An off-centre donor in a parabolic wire and a parallel magnetic field

The confinement has ω_x = 0.5 and ω_y = 0.5, and B = 1 lies along z. In effective atomic units and without spin, H = ½(p + A)² + 0.125(x − 1)² + 0.125y² − 1/r, with A = (−½y, ½x, 0). Enclose E, the second level with even parity under z → −z, in the 3D continuum.

Bounds, including intermediate ones, are rounded outwards (lower ones down, upper ones up). Gaps and percentages come from the printed numbers.

Expanded, H = H₀ − 1/r with H₀ = ½p² + 0.25ρ² − 0.25x + ½L_z + 0.125, where ρ² = x² + y². Its normal modes have Ω⁴ − 1.5Ω² + 0.0625 = 0, or Ω = 0.2071 and 1.207, and motion along z is free. So its spectrum in the sector starts at E₀ ≈ 0.7071.

Giving 0.155p² to the attraction puts its level n = 2 at −0.125/0.31. Then H₀ − 0.155p² has Ω⁴ − 1.19Ω² + 0.009025 = 0, or Ω = 0.0873670 and 1.08737; and a classical minimum of −31/304, so it's at least 0.4853. Together, E ≥ 0.0820.

To prove E ≥ ε, show that H − ε has at most one negative eigenvalue. For a share t of the kinetic energy, write H − ε = [t(p² + λ²)/2 − 1/r] + W. The bracket is diagonal in the Sturmians, which are Coulomb functions with the common exponent λ and ⟨1/r⟩ = 1. Its entries are tλn − 1, with n = radial nodes + ℓ + 1, so only the first few are negative. If W ≥ 0, then W ≥ WP(PWP)⁻¹PW for any projector P (Aronszajn), and with P on a few Sturmians that leaves a finite matrix.

Now P takes all Sturmians with n ≤ N. The upper bound is Rayleigh–Ritz's in the same shells, with its own λ, and both are checked in interval arithmetic.
N | functions | λ | t | lower | upper | gap/binding | seconds, given λ
2 | 4 | 1.6 | 0.25 | 0.22 | 0.68 | 1.5 | 0.02
3 | 10 | 1.6 | 0.22 | 0.27 | 0.54 | 0.86 | 0.02
5 | 35 | 2 | 0.137 | 0.355 | 0.423 | 0.22 | 0.03
7 | 84 | 2 | 0.127 | 0.382 | 0.4013 | 0.062 | 0.08
10 | 220 | 2.5 | 0.086 | 0.3924 | 0.3956 | 0.010 | 0.2
14 | 560 | 2.5 | 0.085 | 0.39432 | 0.39463 | 9.9e-4 | 1
With E₀ ≈ 0.707107, the binding energy obeys 0.31247 ≤ E₀ − E ≤ 0.31279, and relative gaps use its lower end. The earlier lower bound falls short of the best upper one by 100% (shared kinetic energy). For a host like ZnO (mass 0.27, permittivity 8) the energy unit is 115 meV, so this level lies about 35.9 meV below E₀ at 268 T.

Keeping only the lowest angular momenta, at N = 10 and the same λ, with t searched afresh:
max ℓ | its weight in ψ at N = 14 (uncertified) | lower | upper
0 | 0.0642 | −0.08 | 1.38
1 | 0.5804 | 0.19 | 0.57
2 | 0.2138 | 0.305 | 0.472
3 | 0.0890 | 0.343 | 0.429
4 | 0.0299 | 0.373 | 0.412

The best Ritz function's moments (uncertified) are ⟨1/r⟩ ≈ 0.599, ⟨x²⟩ ≈ 2.02, ⟨y²⟩ ≈ 1.08, ⟨z²⟩ ≈ 2.32, ⟨x⟩ ≈ 0.937 and ⟨L_z⟩ ≈ −1.26.

Other levels, bounded the same way:
sector | level | lower | upper | level − E ≥ | ≤
odd in z | 1 | 0.4541 | 0.4580 | 0.0594 | 0.0637
even in z | 1 | −0.11803 | −0.11802 | −0.51266 | −0.51234

Varying B:
B | E₀ | binding at least | at most
0.35 | 0.5297 | 0.1750 | 0.1797
0.7 | 0.6103 | 0.2451 | 0.2463
1 | 0.7071 | 0.31247 | 0.31279
1.4 | 0.8602 | 0.3869 | 0.3881